Matching powers in a factorization for a sextic double well

(a) A particle on the line has H = −d²/dx² + V with V = x⁶ − x³ − 3x²/2 (ħ²/2m = 1). E₀ is its lowest energy. Choose the factorization so as to cancel as much of V as possible. Does it give E₀ exactly?
(b) As in (a), with V = 4x⁶ − 2x³ − 9x²/2.
(c) As in (a), with V = 9x⁶ − 3x³ − 15x²/2.

Bounds are rounded outwards (lower ones down, upper ones up). Gaps and percentages come from the rounded numbers as printed.

(a) For real W(x), integrating ‖ψ′ + Wψ‖² by parts gives H = A†A + U, with A = d/dx + W and U = V + W′ − W². As A†A ≥ 0, E₀ ≥ inf U, and a number lies under U if the difference can be written with no negative term. Take W = ax³ + bx² + kx + s, and cancel the coefficients in U of
  x⁶: 1 − a² = 0, take a = 1
  x⁵: −2ab = −2b = 0, so b = 0
  x⁴: −2ak − b² = −2k = 0, so k = 0
  x³: −2as − 2bk − 1 = −2s − 1 = 0, so s = −1/2

With W = x³ − 1/2,
  W′ = 3x² and W² = x⁶ − x³ + 1/4
  U = 3x²/2 − 1/4
  U + 1/4 = 3x²/2 ≥ 0
so E₀ ≥ −1/4 = −0.25, though not with equality, as U isn't constant.

It pays to cancel less. For W = 2x³/3 + x/2 − 1/3,
  W′ = 2x² + 1/2 and W² = 4x⁶/9 + 2x⁴/3 − 4x³/9 + x²/4 − x/3 + 1/9
  U = 5x⁶/9 − 2x⁴/3 − 5x³/9 + x²/4 + x/3 + 7/18
  U − 1/4 = (x + 1/2)²[(x − 1)²[(5/9)(x + 1/2)² + 13/324] + (41/324)(x − 59/41)²] + (25/656)(x − 13/15)² ≥ 0
so E₀ ≥ 1/4 = 0.25.

Upper bound. The mean energy of any trial state is at least E₀. Take ψ = φ = e^(−(x − 1/4)²), so that ψ′/φ = 1/2 − 2x. Averaging over the normalized φ², x is Gaussian with mean 1/4 and variance 1/4, so ⟨x⟩ = 1/4, ⟨x²⟩ = 5/16, ⟨x³⟩ = 13/64 and ⟨x⁶⟩ = 1741/4096. Then
  kinetic = ⟨4x² − 2x + 1/4⟩ = 5/4 − 1/2 + 1/4 = 1
  potential = ⟨x⁶ − x³ − 3x²/2⟩ = 1741/4096 − 13/64 − 15/32 = −1011/4096
and E₀ ≤ 1 − 1011/4096 = 3085/4096 < 0.76.

So 0.25 ≤ E₀ ≤ 0.76, a gap of 25% of the zero-point energy (2.01). Numerically (uncertified) E₀ ≈ 0.514. On the same scale the lower bounds −0.25 and 0.25 miss it by 38% and 13%, and the upper by 12%.

(b) Take W = ax³ + bx² + kx + s, and cancel the coefficients in U of
  x⁶: 4 − a² = 0, take a = 2
  x⁵: −2ab = −4b = 0, so b = 0
  x⁴: −2ak − b² = −4k = 0, so k = 0
  x³: −2as − 2bk − 2 = −4s − 2 = 0, so s = −1/2

With W = 2x³ − 1/2,
  W′ = 6x² and W² = 4x⁶ − 2x³ + 1/4
  U = 3x²/2 − 1/4
  U + 1/4 = 3x²/2 ≥ 0
so E₀ ≥ −1/4 = −0.25, though not with equality, as U isn't constant.

It pays to cancel less. For W = 15x³/8 − 1/8,
  W′ = 45x²/8 and W² = 225x⁶/64 − 15x³/32 + 1/64
  U = 31x⁶/64 − 49x³/32 + 9x²/8 − 1/64
  U + 1/64 = 31x⁶/64 − 49x³/32 + 9x²/8 = x²(x − 1)²[(31/64)(x + 1)² + 141/320] + (169/320)x²(x − 8/13)² ≥ 0
so E₀ ≥ −1/64 > −0.02.

Upper bound. Take ψ = φ = e^(−x²), so that ψ′/φ = −2x. Averaging over the normalized φ², x is Gaussian with mean 0 and variance 1/4, so ⟨x²⟩ = 1/4, ⟨x³⟩ = 0 and ⟨x⁶⟩ = 15/64. Then
  kinetic = ⟨4x²⟩ = 1
  potential = ⟨4x⁶ − 2x³ − 9x²/2⟩ = 15/16 − 9/8 = −3/16
and E₀ ≤ 1 − 3/16 = 13/16 < 0.82.

So −0.02 ≤ E₀ ≤ 0.82, a gap of 26% of the zero-point energy (3.29). Numerically (uncertified) E₀ ≈ 0.304. On the same scale the lower bounds −0.25 and −0.02 miss it by 17% and 9.8%, and the upper by 16%.

(c) Take W = ax³ + bx² + kx + s, and cancel the coefficients in U of
  x⁶: 9 − a² = 0, take a = 3
  x⁵: −2ab = −6b = 0, so b = 0
  x⁴: −2ak − b² = −6k = 0, so k = 0
  x³: −2as − 2bk − 3 = −6s − 3 = 0, so s = −1/2

With W = 3x³ − 1/2,
  W′ = 9x² and W² = 9x⁶ − 3x³ + 1/4
  U = 3x²/2 − 1/4
  U + 1/4 = 3x²/2 ≥ 0
so E₀ ≥ −1/4 = −0.25, though not with equality, as U isn't constant.

It pays to cancel less. For W = 29x³/10 − 9/40,
  W′ = 87x²/10 and W² = 841x⁶/100 − 261x³/200 + 81/1600
  U = 59x⁶/100 − 339x³/200 + 6x²/5 − 81/1600
  U + 3/50 = 59x⁶/100 − 339x³/200 + 6x²/5 + 3/320 = x²(x − 1)²[(59/100)(x + 1)² + 13/800] + (931/800)x²(x − 5/7)² + 3/320 ≥ 0
so E₀ ≥ −3/50 = −0.06.

Upper bound. Take ψ = φ = e^(−3x²/2), so that ψ′/φ = −3x. Averaging over the normalized φ², x is Gaussian with mean 0 and variance 1/6, so ⟨x²⟩ = 1/6, ⟨x³⟩ = 0 and ⟨x⁶⟩ = 5/72. Then
  kinetic = ⟨9x²⟩ = 3/2
  potential = ⟨9x⁶ − 3x³ − 15x²/2⟩ = 5/8 − 5/4 = −5/8
and E₀ ≤ 3/2 − 5/8 = 7/8 < 0.88.

So −0.06 ≤ E₀ ≤ 0.88, a gap of 22% of the zero-point energy (4.18). Numerically (uncertified) E₀ ≈ 0.203. On the same scale the lower bounds −0.25 and −0.06 miss it by 11% and 6.3%, and the upper by 16%.